Stark shift of nitrous acid at 120 kV/cm

Treat nitrous acid (SMILES O=NO), with the dihedral O–N–O–H near 180°, as a rigid rotor with principal axes a, b and c, ignoring nuclear spin and any torsion or inversion (whose tunnelling can average away a component of a real dipole). Its calculated dipole (B3LYP/def2-TZVPPD) is 1.55 D along the a axis and 1.24 D along the b axis. With no angular momentum about the field, a state is a function of the field's direction n = (x, y, z) in the frame (a, b, c). In GHz, with its rounded rotational constants, a coupling of 0.5034 per D·kV/cm and L = −i n×∇ on the unit sphere,

H = 94.8 L_x² + 12.6 L_y² + 11.1 L_z² − 93.6x − 74.9y.

Bound its lowest eigenvalue E, and how well 120 kV/cm orients the dipole. All claims are about this model, not about experiment.

Bounds, including derived ones and any figure marked "at least", are rounded outwards (lower ones down, upper ones up), and the field term's minimum is rounded down. Gaps and percentages come from the printed bounds.

The field term alone gives E ≥ −119.879. To use the kinetic energy, take Barta's bound E ≥ min Hψ/ψ with ψ = exp(k·n). The linear part of this local energy is (23.7k_x − 93.6)x + (105.9k_y − 74.9)y, when k_z = 0, and the rest is −94.8(n×k)_x² − 12.6(n×k)_y² − 11.1(n×k)_z². Cancelling the linear part, with k ≈ (3.95, 0.707, 0), proves E ≥ −244, worse than before. The better choice k = (1.4, 0.46, 0) has

Hψ/ψ ≈ −60.42x − 26.186y − 2.349x² + 14.297xy − 21.756y² − 44.756z².

Add 44.76(x² + y² + z² − 1), which is zero, and complete the squares:

42.41(x + 0.1685y − 0.7123)² + 21.8(y − 0.367)² + 0.00432z² − 69.216.

Done in exact fractions, this gives E ≥ −69.22.

From above, k = (1.8, 0.56, 0) has |⟨n⟩| = coth 2|k| − 1/(2|k|) = 0.735825, with |k| = 1.88510, and energy (0.735825/1.88510)(11.85·1.8² + 52.95·0.56² − 93.6·1.8 − 74.9·0.56). Hence E ≤ −60.66.

For a convergent ladder, keep the spherical harmonics up to J, and within the rest replace the field term by its minimum, about −119.879. That lowers H and leaves only shell J + 1 coupled; higher shells lie above 11.1(J + 2)(J + 3) − 119.879. At J = 0 the coupled levels solve E = −93.6²/[3(−96.2 − E)] − 74.9²/[3(−14.0 − E)], the rest of shell 1 lies at −12.5, and the bound is the least of all these.

J | lower | Ritz (upper) | gap/|E| | time
0 | −124 | 0 | 203% | 5 ms
1 | −86 | −51 | 57% | 5 ms
2 | −62.0 | −60.0 | 3.3% | 6 ms
3 | −61.020 | −60.969 | 0.084% | 6 ms
4 | −61.00386 | −61.00308 | 0.0013% | 7 ms
5 | −61.003686 | −61.003678 | 1.3×10⁻⁵% | 9 ms
6 | −61.003685 | −61.003684 | 1.6×10⁻⁶% | 10 ms

So the exponentials miss E by 13% from below and 0.56% from above, and the ladder passes them at J = 2 and J = 3. Second-order perturbation theory, −(93.6²/23.7 + 74.9²/105.9)/3 = −140.9, is too low by at least 79. Harmonic libration about the field, with quanta 51.59 and 103.5, gives half their sum less 119.879, or −42.33, too high by at least 18. Taken alone, the dipole along a gives [−52.666, −52.665] and the dipole along b gives [−16.282, −16.281]; their sum is too low by at least 7.9.

E is concave in the field, and its slope against the relative field is −√(93.6² + 74.9²)⟨cos⟩, for the angle between dipole and field. At 118.8 and 121.2 kV/cm it is at least −60.1824 and −61.8267, against at most −61.0036 midway. So (−60.1824 + 61.0036)/0.01 ≤ √(93.6² + 74.9²)⟨cos⟩ ≤ (−61.0036 + 61.8267)/0.01, and for nitrous acid ⟨cos⟩ lies in [0.6850, 0.6867]. The last Ritz state has ⟨n⟩ = (0.7, 0.223, 0), uncertified, for a dipole along (0.781, 0.625, 0). The next eigenvalue of this H, 23.7 above E without a field, lies in [9.056596, 9.056601] by the last row's matrices, which is 70.0602 to 70.0603 above it.

Gaps and ratios use the printed bounds unless stated. Intermediate decimals and uncertified values are each rounded from full precision. The comparisons with E use the table's best bounds, which are tighter than the worked exponentials'.